Lower bounds from smaller clusters, for charges (−1, −1, −1, +4) of masses (10, 1.5, 1.5, 1)

Four point charges move in continuous three-dimensional space, with H = Σ pᵢ²/2mᵢ + Σᵢ<ⱼ qᵢqⱼ/rᵢⱼ and ħ = 1. Particles 1 to 4 have charges −1, −1, −1, +4 and masses 10, 1.5, 1.5, 1. E is the bottom of the spectrum, at zero total momentum, with identical particles symmetric in space. Labels such as 14 name groups of particles. Bound E by splitting H.

Bounds are rounded outwards (lower ones down, upper ones up), with each ν in the sums over pairs rounded down. Gaps, and percentages of them, come from the printed numbers.

If H is split into pieces, E is at least the sum of their ground energies. An attraction −g/r with kinetic energy νk²/2, where the momentum k is conjugate to the separation, has the ground energy −g²/(2ν). An isolated pair has ν = 1/mᵢ + 1/mⱼ:
attracting pairs | g | ν | energy alone
14 | 4 | 1.1 | −80/11
24, 34 | 4 | 5/3 | −4.8

Drop the repulsions (12, 13, 23) and divide each particle's kinetic energy equally among its attractions. Rounded down, the pairs get ν₁₄ = 13/30; ν₂₄ = ν₃₄ = 1, so E ≥ −½[16/(13/30) + 2 × 16/1] ≥ −34.462. Better, particle 4 gives 0.71 to 14, 0.15 to 24 and 0.14 to 34. Then ν₁₄ = 0.81; ν₂₄ = 0.8166; ν₃₄ = 0.8066, and E ≥ −½[16/0.81 + 16/0.8166 + 16/0.8066] ≥ −29.592.

At zero total momentum p₁ can be eliminated, and any combination Σcₙpₙ with cⱼ − cᵢ = 1 (and c₁ = 0) is conjugate to the separation of i and j. A semidefinite program picks
k₁₄ = 0.4p₂ + 0.4p₃ + p₄, ν₁₄ = 0.88
k₂₄ = −0.705p₂ + 0.023p₃ + 0.295p₄, ν₂₄ = 1.256
k₃₄ = 0.023p₂ − 0.705p₃ + 0.295p₄, ν₃₄ = 1.256
To three decimals, Σνk² is 0.766p₂² + 0.766p₃² + 1.099p₄² + 0.2p₂·p₃ + 0.199p₂·p₄ + 0.199p₃·p₄, and twice the kinetic energy is 0.767p₂² + 0.767p₃² + 1.1p₄² + 0.2p₂·p₃ + 0.2p₂·p₄ + 0.2p₃·p₄. Unrounded, the latter minus the former is positive semidefinite. So E ≥ −½[16/0.88 + 2 × 16/1.256] ≥ −21.830.

A triple can also keep part of a repulsion. Each takes a positive part of the kinetic form, which fixes its three ν (rounded here, with their shares of the isolated values; the rest of each is spent in triples that lack that pair). Its energy is at least inf (hφ)/φ for its Hamiltonian h and any φ > 0 (Barta). Here log φ is a polynomial of 255 terms in compactified distances, and Bernstein expansions verify the infimum. With optimized shares:
124 (and likewise 134): potential −2/r₁₄ − 2.44/r₂₄ + 1/r₁₂, with ν₁₄ = 0.5258 (48%), ν₂₄ = 0.9572 (57%), ν₁₂ = 0.3462 (45%). Its pair 14 alone would have −3.804, and the triple is above −5.7503.
234: potential −1.56/r₂₄ − 1.56/r₃₄ + 1/r₂₃, with ν₂₄ = 0.5556 (33%), ν₃₄ = 0.5556 (33%), ν₂₃ = 0.4101 (31%). Its pair 24 alone would have −2.190, and the triple is above −2.9642.
So E ≥ −2 × 5.7503 − 2.9642 ≥ −14.465.

From above, 200 correlated Gaussians give E ≤ −14.105, in ball arithmetic. Relative to that energy:
pieces | E ≥ | gap | seconds
pairs, equal shares | −34.462 | 144% | –
pairs, tuned shares | −29.592 | 110% | –
pairs, mixed momenta | −21.830 | 55% | 0.02
triples | −14.465 | 2.6% | 43
Thus −14.465 ≤ E ≤ −14.105, from the row for triples. Triples close 95% of the gap that pairs leave.

The rest is uncertified. The triples' own trial energies add up to −14.423, so up to about 12% of their gap comes from bounding them, and the rest from the splitting. With the repulsions dropped, the best triples would give about −21.3. In the Gaussian state the repulsion is 4.14 (12, 13) and 1.51 (23), or 73% of the pairs' gap of 7.725. Each triple's mean in that state exceeds its bound. The last column is the loss, relative to |E|, of the best splitting without that triple and its copies.
triple | mean | excess, over all copies | loss without it
124 (×2) | −5.6373 | 0.2260 | 36%
234 | −2.8314 | 0.1328 | 11%

The relaxations' optimal ⟨1/r⟩, beside the Gaussian state's:
pairs | coupling | pairs' optimum | triples' optimum | Gaussians
12, 13 | +1 | dropped | 2.0 | 2.07
14 | −4 | 4.55 | 3.9 | 3.86
23 | +1 | dropped | 1.4 | 1.51
24, 34 | −4 | 3.18 | 2.3 | 2.30